Extinction rate of a population with infection, pair reproduction and triplet annihilation

Each site of an infinite chain is empty (0) or holds a particle (1). Strings of adjacent sites change as follows:
1 → 0 at rate 1
10 → 11 and 01 → 11 at rate 0.75 each
110 → 111 and 011 → 111 at rate 1 each
111 → 000 at rate 1.5
Bound the gap α above the empty state: the supremum of the rates at which the mean particle number decays exponentially from every finite start.

Bounds are rounded outwards (lower ones down, upper ones up). The percentage width comes from the printed bounds.

Let [w] count the occurrences of a pattern w, with * for any site, and let a prime denote the expected rate of change. Empty sites can be eliminated, as in [10] = [1] − [11]. Then
[1]′ = 0.5[1] + 0.5[11] − 6.5[111]
[11]′ = 1.5[1] − 1.5[11] + 1.5[1*1] − 6.5[111] + [1*11] + [11*1] − 5[1111]
[1*1]′ = 3.5[11] − 2[1*1] − 5[111] + 1.5[1**1] − 0.75[1*11] − 0.75[11*1] − 3[1111] + [1**11] − 2.5[1*111] + [11**1] − 2.5[111*1]
[111]′ = 3.5[11] + 1.5[1*1] − 9.5[111] + 1.75[1*11] + 1.75[11*1] − 6.5[1111] + 2[11*11] − 5[11111]

Lower bounds. These equations need not close. It is enough to find a combination F, at least a multiple of the particle number, with F′ ≤ −γF in every finite configuration; then α ≥ γ.
- F = [1] has F′ = 0.5[1] + 0.5[11] − 6.5[111]. On the configurations 1, 11, 101, 111, 1001, 1011, 1101, 1111, −F′/F is −0.50, −0.75, −0.50, 1.33, −0.50, −0.67, −0.67, 2.38. In general −F′ + 0.75F = 0.25[010] + 6.25[111] ≥ 0, which does not show decay.
- F = 10[1] − 7[11] = 3[1] + 7[01] has F′ = −5.5[1] + 15.5[11] − 10.5[1*1] − 19.5[111] − 7[1*11] − 7[11*1] + 35[1111]. On the configurations 1, 11, 101, 111, 1001, 1011, 1101, 1111, −F′/F is 0.55, −0.35, 1.08, 0.97, 0.55, 0.80, 0.80, 0.76. In general −F′ + 0.35F = 0.025[1] + 19.475[101] + 0.025[111] + 7[0010] + 1.975[0100] + 21[0111] + 5.025[1101] ≥ 0, which does not show decay.
- F = 100[1] − 34[11] − 27[1*1] − 2[111] = 37[1] + 36[01] + 27[001] + 29[011] has F′ = −[1] − 0.5[11] − 275[111] − 40.5[1**1] − 17.25[1*11] − 17.25[11*1] + 264[1111] − 27[1**11] + 67.5[1*111] − 27[11**1] − 4[11*11] + 67.5[111*1] + 10[11111]. On the configurations 1, 11, 101, 111, 1001, 1011, 1101, 1111, −F′/F is 0.01, 0.02, 0.01, 1.37, 0.21, 0.26, 0.26, 1.53. In general −F′ − 0.01F = 0.13[11] + 0.71[011] + 0.27[101] + 235.5[0111] + 40.5[1001] + 57.75[1011] + 17.25[1101] + 40.5[00111] + 40.5[01101] + 87[01111] + 27[10011] + 27[11001] + 58[11011] ≥ 0, so α ≥ 0.01.

Upper bounds. Ending the process once its particles span more than 3 sites only speeds the decay. The shapes 1, 11, 101, 111 then have the generator G = [[−2.5,1.5,0,0], [2,−5.5,0,3.5], [2,0,−5,1.5], [0,2,1,−8]]. The vector f = (28, 21, 19, 9) has −Gf = (38.5, 28, 25.5, 11) ≤ 1.38f, so α ≤ 1.38. Widths 2, 4, 6, 9, 12 with f optimized give 1.71, 0.990, 0.710, 0.595, 0.565 (the last in 4 s).

An F with F′ ≥ −γF likewise gives α ≤ γ. Linear programs over the patterns up to each length, verified in integers, give:
length | α ≥ | α ≤ | seconds
1 | fails (≈ −0.75) | 5.50 | 0.2
2 | fails (≈ −0.35) | 2.16 | 0.2
3 | 0.0136 | 1.46 | 0.2
4 | 0.482 | 1.06 | 0.2
5 | 0.516 | 0.763 | 0.3
6 | 0.539 | 0.667 | 0.7
8 | 0.550 | 0.592 | 12

So 0.550 ≤ α ≤ 0.565, a width of 2.7% of the upper bound. Of the lengths tried, 3 is the first to prove exponential extinction.